Ground state of 5 logarithmic charges on the half-line x > −2 beside 2 fixed charges

5 classical unit charges move on the half-line x > −2, with the pair energy −ln|x − x′|. Each also has the energy U(x) = x − ln|x + 2| − (1/2) ln|x|, from a uniform field, a charge 1 fixed at −2 and a charge 1/2 fixed at 0. Find the lowest energy E₀, and how many charges lie on each side of 0.

Bounds, including the cost of any other n, are rounded outwards (lower ones down, upper ones up). Gaps come from the printed bounds.

With the order fixed, and the number n of charges left of 0, every term is convex, so the energy lies above its tangent plane and a stationary point is that sector's minimum. Following Stieltjes, let y = Π(x − x_i). The force on x_i from the other mobile charges is y″/(2y′), and must equal U′ = 1 − 1/(x + 2) − (1/2)/x. So (x² + 2x)y″ + (−2x² − x + 2)y′ vanishes at all 5 zeros of y, and is a multiple of y. The leading power fixes the factor as −10x + λ, with λ still free.

Moving −10xy to the left leaves a tridiagonal eigenvalue problem for λ:
1 ↦ 10x
x ↦ 8x² − x + 2
x² ↦ 6x³ + 8x
x³ ↦ 4x⁴ + 3x³ + 18x²
x⁴ ↦ 2x⁵ + 8x⁴ + 32x³
x⁵ ↦ 15x⁵ + 50x⁴
The leading minors of λ minus this matrix, by the three-term recursion, are
λ
λ² + λ − 20
λ³ + λ² − 84λ
λ⁴ − 2λ³ − 195λ² + 144λ + 2160
λ⁵ − 10λ⁴ − 307λ³ + 1576λ² + 11760λ − 17280
λ⁶ − 25λ⁵ − 257λ⁴ + 6381λ³ + 7620λ² − 208080λ + 43200

The last has 6 real roots. Each gives a y with a different n, as isolating its zeros in interval arithmetic shows, so every sector is covered. Σx and E use the unrounded zeros.
λ | Σx | zeros | n | E, at least
−14.788 | 14.894 | 0.182, 0.929, 2.248, 4.242, 7.293 | 0 | −4.2464
−6.226 | 10.613 | −1.592, 0.372, 1.612, 3.588, 6.633 | 1 | −8.2936
0.209 | 7.395 | −1.706, −0.993, 1.008, 3.011, 6.075 | 2 | −9.646902
6.14 | 4.43 | −1.765, −1.22, −0.437, 2.362, 5.489 | 3 | −9.0174
14.488 | 0.256 | −1.816, −1.396, −0.799, −0.202, 4.469 | 4 | −6.0696
25.177 | −5.089 | −1.855, −1.527, −1.057, −0.532, −0.117 | 5 | −0.0165
Each sector attains its E, so −9.646902 ≤ E₀ ≤ −9.646901, with n = 2. Any other n costs at least 0.62 more. For n = 2, y ≈ x⁵ − 7.395x⁴ + 1.903x³ + 38.56x² − 3.272x − 31.24.

Cluster bounds, for comparison. Averaging over all subsets of m charges, E is 20/(m(m − 1)) times the mean energy of a subset in the weaker field tU, with t = (m − 1)/4. The same equation gives a subset's minimum. The last column is the gap per pair, relative to the unit coupling.
m | t | best positions | minimum | factor | lower bound | gap
2 | 1/4 | −1.511, 4.093 | −1.57867 | 10 | −15.787 | 61%
3 | 1/2 | −1.573, 1.159, 5.328 | −3.62125 | 10/3 | −12.071 | 24%
4 | 3/4 | −1.7, −0.804, 1.915, 5.464 | −6.35056 | 5/3 | −10.585 | 9.4%